Bound states of a waveguide link with two leads

· A · · · ·
· B C · · ·
· D E F G ·
← H I · J →

A to J are unit squares. Each arrow continues its row or column to infinity. With hard walls, bound the eigenvalues λₙ of −∇² below the continuum.

Bounds are rounded outwards (lower ones down, upper ones up). Gaps and binding energies come from the printed numbers.

The leads are 1 wide, so the continuum's edge is π² = 9.869604. Cutting off the leads and separating these pieces, with Neumann conditions on all sides that aren't entirely wall, can only lower any level that lies below the edge:

piece | size | hard on | levels/π²
A | 1×1 | left, right, top | too high: 1 + (1/2)² = 5/4
BC | 2×1 | left, right | (1/2)² + 0 = 1/4; too high: 1 + 0 = 1
DEHI | 2×2 | bottom | 0 + (1/4)² = 1/16; (1/2)² + (1/4)² = 5/16; 0 + (3/4)² = 9/16; (1/2)² + (3/4)² = 13/16; too high: 1 + (1/4)² = 17/16
F | 1×1 | bottom, top | too high: 0 + 1 = 1
GJ | 1×2 | bottom, top | 0 + (1/2)² = 1/4; too high: 0 + 1 = 1

With six values below 1, at most six levels lie there. Hard walls around BCDEHI (2×3, with 13/36 and 25/36) prove at least two.

Cut each lead off. A hard wall at the cut raises the levels. A Robin wall with the coefficient κ = √(t − ε), where t is that lead's threshold, can only lower any level that lies below the energy ε. With ε at the edge, finite elements (Lehmann–Goerisch from below, Ritz from above) bracket the count:

lead kept, in widths | Robin levels ≥ | hard levels ≤ | count | time
0 | 3.078, 6.019, 7.669, 8.269, 11.03 | 3.222, 6.491, 8.745, 9.787, 11.15 | 4 | 0.2 s
1/2 | 3.156, 6.250, 8.184, 8.594, 10.77 | 3.166, 6.314, 8.420, 9.043, 11.12 | 4 | 0.4 s
3/2 | 3.161, 6.280, 8.289, 8.742, 10.31 | 3.162, 6.283, 8.310, 8.796, 11.03 | 4 | 0.4 s

Putting ε at each level gives the lower bounds below, and trial tails that decay at the rate κ give the upper ones. Binding is the edge minus the upper bound.

n | κ | lower | upper | binding/edge | gap/binding
1 | 2.589 | 3.16123 | 3.16125 | 68.0% | 0.00030%
2 | 1.893 | 6.28171 | 6.28176 | 36.4% | 0.0014%
3 | 1.252 | 8.29934 | 8.29948 | 15.9% | 0.0089%
4 | 1.049 | 8.76807 | 8.76825 | 11.2% | 0.016%

So exactly four levels lie below the edge. The maps give the trial probabilities in percent (uncertified), with the sign of ψ, or ± where both signs matter.

n = 1, with under 1% in the leads:
<1  ·  ·  ·
10 10  ·  ·
26 34  1 <1
10  9  · <1

n = 2, with 1% in the leads:
 +2   ·   ·   ·
+24 +18   ·   ·
 ±9  ±8  <1  <1
−23 −15   ·  <1

n = 3, with 7% in the leads:
 −1   ·   ·   ·
 −7  ±1   ·   ·
 −6 +19 +16 +19
 −8  ±1   · +15

n = 4, with 14% in the leads:
 +1   ·   ·   ·
 +7  ±1   ·   ·
 +4 −16  ±3 +18
 +9  −2   · +25